Bottom of the lowest band, from local energies, in a rectangular lattice with plane group pg

A particle in the infinite continuum has H = −∇² + V, where

V = −0.6 C₁ − C₂ − 0.8 C₃
C₁ = sin x sin y
C₂ = sin x cos y
C₃ = sin 2x sin y

The coordinates are the phases bᵢ·r of the cell's reciprocal basis, so ∇² = ∂x² + 1.5∂y², with energies in units of ħ²b₁²/2m. Reciprocal vectors G = (h, j) have integer entries, and |G|² = h² + 1.5j². Bound the least energy E₀, which is measured from V's mean.

Bounds are rounded outwards (lower ones down, upper ones up). Percentages come from the printed numbers.

Term by term V ≥ −(0.6×1 + 1×1 + 0.8×1) = −2.4, and subdividing the cell proves V ≥ v = −1.5. To improve on E₀ ≥ −1.5, write H = (∇ + ∇S)†·(∇ + ∇S) + ε, with S real and periodic. Here ε = V + ∇²S − |∇S|² is the local energy of exp(−S). The first term is nonnegative and annihilates exp(−S), so min ε ≤ E₀ ≤ max ε (Barta).

Build S from C₁, C₂ and C₃. Each symmetrized wave C below has −∇²C = tC, so its coefficient in ∇Cᵢ·∇Cⱼ is that in CᵢCⱼ times (tᵢ + tⱼ − t)/2.

wave | t | size at most
C₁ | 2.5 | 1
C₂ | 2.5 | 1
C₃ | 5.5 | 1
C₄ = cos x | 1 | 1
C₅ = cos 2x | 4 | 1
C₆ = cos 2y | 6 | 1
C₇ = sin 2y | 6 | 1
C₈ = cos x cos 2y | 7 | 1
C₉ = cos x sin 2y | 7 | 1
C₁₀ = cos 3x | 9 | 1
C₁₁ = cos 2x cos 2y | 10 | 1
C₁₂ = cos 2x sin 2y | 10 | 1
C₁₃ = cos 3x cos 2y | 15 | 1
C₁₄ = cos 3x sin 2y | 15 | 1
C₁₅ = cos 4x | 16 | 1
C₁₆ = cos 4x cos 2y | 22 | 1

C₁² = 1/4 − (1/4) C₅ − (1/4) C₆ + (1/4) C₁₁, so |∇C₁|² = 5/8 − (1/8) C₅ + (1/8) C₆ − (5/8) C₁₁
C₁C₂ = (1/4) C₇ − (1/4) C₁₂, so ∇C₁·∇C₂ = −(1/8) C₇ + (5/8) C₁₂
C₁C₃ = (1/4) C₄ − (1/4) C₈ − (1/4) C₁₀ + (1/4) C₁₃, so ∇C₁·∇C₃ = (7/8) C₄ − (1/8) C₈ + (1/8) C₁₀ − (7/8) C₁₃
C₂² = 1/4 − (1/4) C₅ + (1/4) C₆ − (1/4) C₁₁, so |∇C₂|² = 5/8 − (1/8) C₅ − (1/8) C₆ + (5/8) C₁₁
C₂C₃ = (1/4) C₉ − (1/4) C₁₄, so ∇C₂·∇C₃ = (1/8) C₉ + (7/8) C₁₄
C₃² = 1/4 − (1/4) C₆ − (1/4) C₁₅ + (1/4) C₁₆, so |∇C₃|² = 11/8 − (5/8) C₆ + (5/8) C₁₅ − (11/8) C₁₆

For S = s₁C₁ + s₂C₂ + s₃C₃, ε has mean −0.625 s₁² − 0.625 s₂² − 1.375 s₃², and its terms include C₁ times −0.6 − 2.5 s₁, C₂ times −1 − 2.5 s₂ and C₃ times −0.8 − 5.5 s₃.

The coefficients −0.24, −0.4 and −8/55 would make ∇²S cancel V. Tuned for a term-by-term estimate, S = −0.24 C₁ − 0.4 C₂ − 0.14 C₃ gives
ε = −0.16295 − 0.03 C₃ − 0.0588 C₄ + 0.0272 C₅ + 0.02505 C₆ + 0.024 C₇ + 0.0084 C₈ − 0.014 C₉ − 0.0084 C₁₀ − 0.064 C₁₁ − 0.12 C₁₂ + 0.0588 C₁₃ − 0.098 C₁₄ − 0.01225 C₁₅ + 0.02695 C₁₆.
The waves add up to at most 0.5759 in size, so E₀ ≥ −0.739.

Tuned for the true minimum, S = −0.19 C₁ − 0.31 C₂ − 0.13 C₃ gives
ε = −0.1058625 − 0.125 C₁ − 0.225 C₂ − 0.085 C₃ − 0.043225 C₄ + 0.016525 C₅ + 0.0180625 C₆ + 0.014725 C₇ + 0.006175 C₈ − 0.010075 C₉ − 0.006175 C₁₀ − 0.0375 C₁₁ − 0.073625 C₁₂ + 0.043225 C₁₃ − 0.070525 C₁₄ − 0.0105625 C₁₅ + 0.0232375 C₁₆.
At (π/2, π/2), ε ≈ −0.337, and subdivision proves −0.353 ≤ ε ≤ 0.28 everywhere.

Since min ε is concave in S, it can be maximized numerically, and then proved by subdivision. The listed waves join S in order of their terms' sizes in the last ε above. The shortfall is measured from the upper end of −0.16288 ≤ E₀ ≤ −0.16287, which Ritz's method and a Schur complement give in 427 fully symmetric functions (the ground state is positive, so it has that symmetry).

waves in S | rounded coefficients of C₁, C₂, C₃ | E₀ ≥ | relative shortfall | time
C₁, C₂ and C₃ | −0.19, −0.31, −0.13 | −0.349 | 114% | 31 ms
+ C₁₂, C₁₄ | −0.22, −0.35, −0.13 | −0.281 | 73% | 51 ms
+ C₄, C₁₁, C₁₃ | −0.24, −0.38, −0.14 | −0.228 | 40% | 54 ms
+ C₅, C₆, C₇, C₈, C₉, C₁₀, C₁₅, C₁₆ | −0.24, −0.38, −0.14 | −0.188 | 15% | 95 ms
+ 16 more from the previous row's ε | −0.24, −0.38, −0.14 | −0.1705 | 4.7% | 0.3 s

Add one wave to C₁, C₂ and C₃ and optimize again, for six of the 13 others. C₄ with a rounded coefficient of −0.046 gives E₀ ≥ −0.322 (removing 15% of the shortfall), C₁₂ with −0.011 gives −0.286 (34%), C₁₃ with 0.0028 gives −0.342 (3.8%), C₁₄ with −0.0039 gives −0.316 (18%) and C₁₆ with 0.0022 gives −0.342 (3.8%). C₁₁ removes little or nothing.

Second-order perturbation theory gives −0.6²×(1/4)/2.5 − 1²×(1/4)/2.5 − 0.8²×(1/4)/5.5 ≈ −0.1651, which is provably too low, by about 1.4% of |E₀|.